The ground-state spin of spins 1/2 and 1 on a polyhedron of 6 triangles and 6 pentagons

Sites 1, 5…10, 14 have spin s = 1/2; sites 2, 3, 4, 11, 12, 13 have spin s = 1. H = Σ J Sᵢ·Sⱼ over 24 bonds:
J = 2 on 2–3, 2–4, 3–4, 11–12, 11–13, 12–13
J = 1 on 1–2, 1–3, 1–4, 2–9, 3–7, 4–5, 6–12, 8–13, 10–11, 11–14, 12–14, 13–14
J = −1 on 5–6, 5–10, 6–7, 7–8, 8–9, 9–10
Without diagonalizing, which total spin from 0 to 10 has the least energy E(S)? M is the total Sᶻ.

Bounds are rounded outwards (lower ones down, upper ones up). Differences and the percentage come from the printed bounds.

Lieb–Mattis fails on the loop 1–2–3–1, with its 3 antiferromagnetic bonds. A best collinear state turns 2, 4, 7, 8, 11, 12 down and frustrates 1–3, 2–4, 6–7, 8–9, 11–12, 13–14, for an energy −19.5 + 2×5.5 = −8.5 and |M| = 0. A matrix-product state certifies E(0) ≤ −15.366. Any sector with a lower bound above that is out.

Split H − 6M into solvable pieces, whose minima add up to a lower bound. S(A) sums the spins on the sites A, and a ⊗ b → c gives the sizes of two spins and of their sum. M′ is a piece's own M:
  −S₅·S₆ is least at 1/2 ⊗ 1/2 → 1: −0.25; likewise S₅·S₁₀, S₆·S₇, S₇·S₈, S₈·S₉ and S₉·S₁₀
  S₂·S(1,9) − 2M′ is least at 1 ⊗ 1 → 1: −1 − 2×1 = −3; likewise S₃·S(1,7), S₄·S(1,5), S₁₁·S(10,14), S₁₂·S(6,14) and S₁₃·S(8,14)
  S(2,3,4)² − 4M′ is least at spin 1: 2 − 4×1 = −2; likewise S(11,12,13)²
The pieces' fields total 3×2 = 6 on 1, 14; 4 + 2 = 6 on 2, 3, 4, 11, 12, 13; 2 on 5…10. The field missing on single spins costs at most 6×4×(1/2) = 12. Subtract the squares' s(s+1) terms, 12. The sum is −6×0.25 − 6×3 − 2×2 − 12 − 12 = −47.5, so at M = S, E(S) ≥ −47.5 + 6S. That reaches −15.366 at S ≈ 5.36, and excludes S ≥ 6.

A moment bound minimizes ⟨H⟩ requiring only ⟨O†O⟩ ≥ 0 for spin polynomials O of a given degree (at degree 3, scalars and vectors on connected sites), and that S² acts as S(S+1) in the moments used. Optimality adds two facts about a sector's lowest state: ⟨[H, Sᵢ·Sⱼ×Sₖ]⟩ = 0, and ⟨[O, [H, O]]⟩ ≥ 0 for O = Σ c Sᵢ·Sⱼ. Certified bounds on E(S) (costs are for S = 0), with a dash where one wasn't run:
S | multiplets | degree 1 (15 moments, <0.1 s) ≥ | degree 2 (366, 0.4 s) ≥ | + optimality (366, 0.7 s) ≥ | + degree 3 (1274, 3 s) ≥ | trial ≤
0 | 2236 | −21.951 | −16.008 | −15.918 | −15.545 | −15.366
1 | 5789 | −22.004 | −16.077 | −15.990 | −15.497 | −15.203
2 | 7165 | −22.036 | −15.908 | −15.801 | −15.273 | −14.944
3 | 6371 | −21.901 | −15.360 | – | – | –
4 | 4405 | −21.495 | −14.195 | – | – | –
5 | 2414 | −20.651 | −11.544 | – | – | –
The spins not listed are already excluded.

Degree 1 removes none; degree 2 removes S = 3, 4 and 5; optimality removes none; degree 3 removes S = 2. E(0) is enclosed to 0.179 (1.2% of 15.366). The bounds don't decide between S = 0 and 1. The trial energy for S = 1 is 0.163 above that for 0, and E(1) is enclosed to 0.294.

Uncertified, symmetrized ⟨Sᵢ·Sⱼ⟩ at S = 0 in the last relaxation (trial state in brackets), for one bond of each symmetry class: −0.16 (−0.17) on 1–2, −0.78 (−0.77) on 2–3, −0.78 (−0.78) on 2–9, 0.10 (0.09) on 5–6.